Anisotropic chiral Rabi model with a Stark term and a Kerr term: fifth level of a sector

A doublet (σz = ±1, σ₊ = σ₋† = |↑⟩⟨↓|) couples to untruncated oscillators a and b. In units of a's quantum,
H = a†a + b†b − 0.5σz a†a + 0.2a†²a² + 1.5(aσ₊ + a†σ₋) + 0.6(b†σ₊ + bσ₋).
Enclose the fifth-lowest eigenvalue E among the states that H connects to |0,1,↓⟩ (no quanta in a, one in b).

Bounds are rounded outwards (lower ones down, upper ones up). Gaps come from the printed numbers.

aσ₊ annihilates |0,1,↓⟩, and b†σ₊ and a†σ₋ alternately generate |0,1,↓⟩, |0,2,↑⟩, |1,2,↓⟩, |1,3,↑⟩, |2,3,↓⟩, …. In this chain d(n) = ⟨n|H|n⟩ and β(n) = ⟨n−1|H|n⟩², counting sites from 0.
|j,j+1,↓⟩: d(2j) = j + (j+1) + 0.5j + 0.2j(j−1) = 0.2j² + 2.3j + 1, β(2j) = 2.25j.
|j,j+2,↑⟩: d(2j+1) = j + (j+2) − 0.5j + 0.2j(j−1) = 0.2j² + 1.3j + 2, β(2j+1) = 0.36(j+2).
Thus d = 1, 2, 3.5, 3.5, 6.4, 5.4, 9.7, 7.7, … and β = 0, 0.72, 2.25, 1.08, 4.5, 1.44, 6.75, 1.8, ….

For any weight q > 0, a link can lower the energy by at most qψ(n)² + (β/q)ψ(n−1)², by a completed square. So H ≥ diag R, with R(n) = d(n) − q(n) − β(n+1)/q(n+1) and q(0) = 0. For the tail, q(2j) = 1.5j and q(2j+1) = 0.25(j+2) give
R(2j) = 0.2j² + 2.3j + 1 − 1.5j − 1.44 = 0.2j² + 0.8j − 0.44,
R(2j+1) = 0.2j² + 1.3j + 2 − 0.25(j+2) − 1.5 = 0.2j² + 1.05j.
Beyond site 9, R(n) ≥ R(10) = 8.56 ≥ x = 4.763, so there the pivots of H − x, eliminated inwards by p(n) = d(n) − x − β(n+1)/p(n+1), are at least q(n). From q(10) = 7.5, rounding down:
p(9): 5.637 − 11.25/7.5 → 4.137
p(8): 8.637 − 2.16/4.137 → 8.114
p(7): 2.937 − 9/8.114 → 1.827
p(6): 4.937 − 1.8/1.827 → 3.951
p(5): 0.637 − 6.75/3.951 → −1.072
p(4): 1.637 + 1.44/1.072 → 2.98
p(3): −1.263 − 4.5/2.98 → −2.774
p(2): −1.263 + 1.08/2.774 → −0.874
p(1): −2.763 + 2.25/0.874 → −0.189
p(0): −3.763 + 0.72/0.189 → 0.046
With four negative pivots, Sylvester's law of inertia allows at most four levels below x, so E ≥ 4.763.

Cutting the chain after site 9 can only raise each level (Ritz). At x = 4.765, rounding up:
p(9): 5.635 → 5.635
p(8): 8.635 − 2.16/5.635 → 8.252
p(7): 2.935 − 9/8.252 → 1.845
p(6): 4.935 − 1.8/1.845 → 3.96
p(5): 0.635 − 6.75/3.96 → −1.069
p(4): 1.635 + 1.44/1.069 → 2.983
p(3): −1.265 − 4.5/2.983 → −2.773
p(2): −1.265 + 1.08/2.773 → −0.875
p(1): −2.765 + 2.25/0.875 → −0.193
p(0): −3.765 + 0.72/0.193 → −0.034
Five are negative, so E < 4.765.

Likewise, with more digits and enough sites to converge, for levels 1 to 6:
level | uncoupled | lower | upper
1 | 1 | 0.2463 | 0.2464
2 | 2 | 1.4436 | 1.4437
3 | 3.5 | 2.3112 | 2.3113
4 | 3.5 | 3.8565 | 3.8566
5 | 5.4 | 4.7639 | 4.7640
6 | 6.4 | 6.1294 | 6.1295
Levels 2 and 3 stay at least 0.867 apart.

Levels 4 to 6 have the mean spacing D ≈ 1.14. Each row is a separate certificate, whose pivots keep more digits than the worked ones.
last site kept | lower (pivots) | upper (chain cut there) | gap/D | time
4 | 2.90 (tail) | 7.59 | 4.1 | 3 ms
5 | 3.76 (tail) | 5.23 | 1.3 | 3 ms
7 | 4.757 | 4.773 | 0.014 | 5 ms
8 | 4.7620 | 4.7647 | 0.0024 | 4 ms
10 | 4.763965 | 4.763983 | 1.6e-5 | 6 ms
12 | 4.763979295 | 4.763979328 | 2.9e-8 | 5 ms
(tail): set by the least R further out.

The uncertified eigenvector's largest weights are 58.1% on |1,2,↓⟩, 19.8% on |0,2,↑⟩ and 8.2% on |1,3,↑⟩, with ⟨a†a⟩ ≈ 0.960, ⟨b†b⟩ ≈ 2.30 and ⟨σz⟩ ≈ −0.313.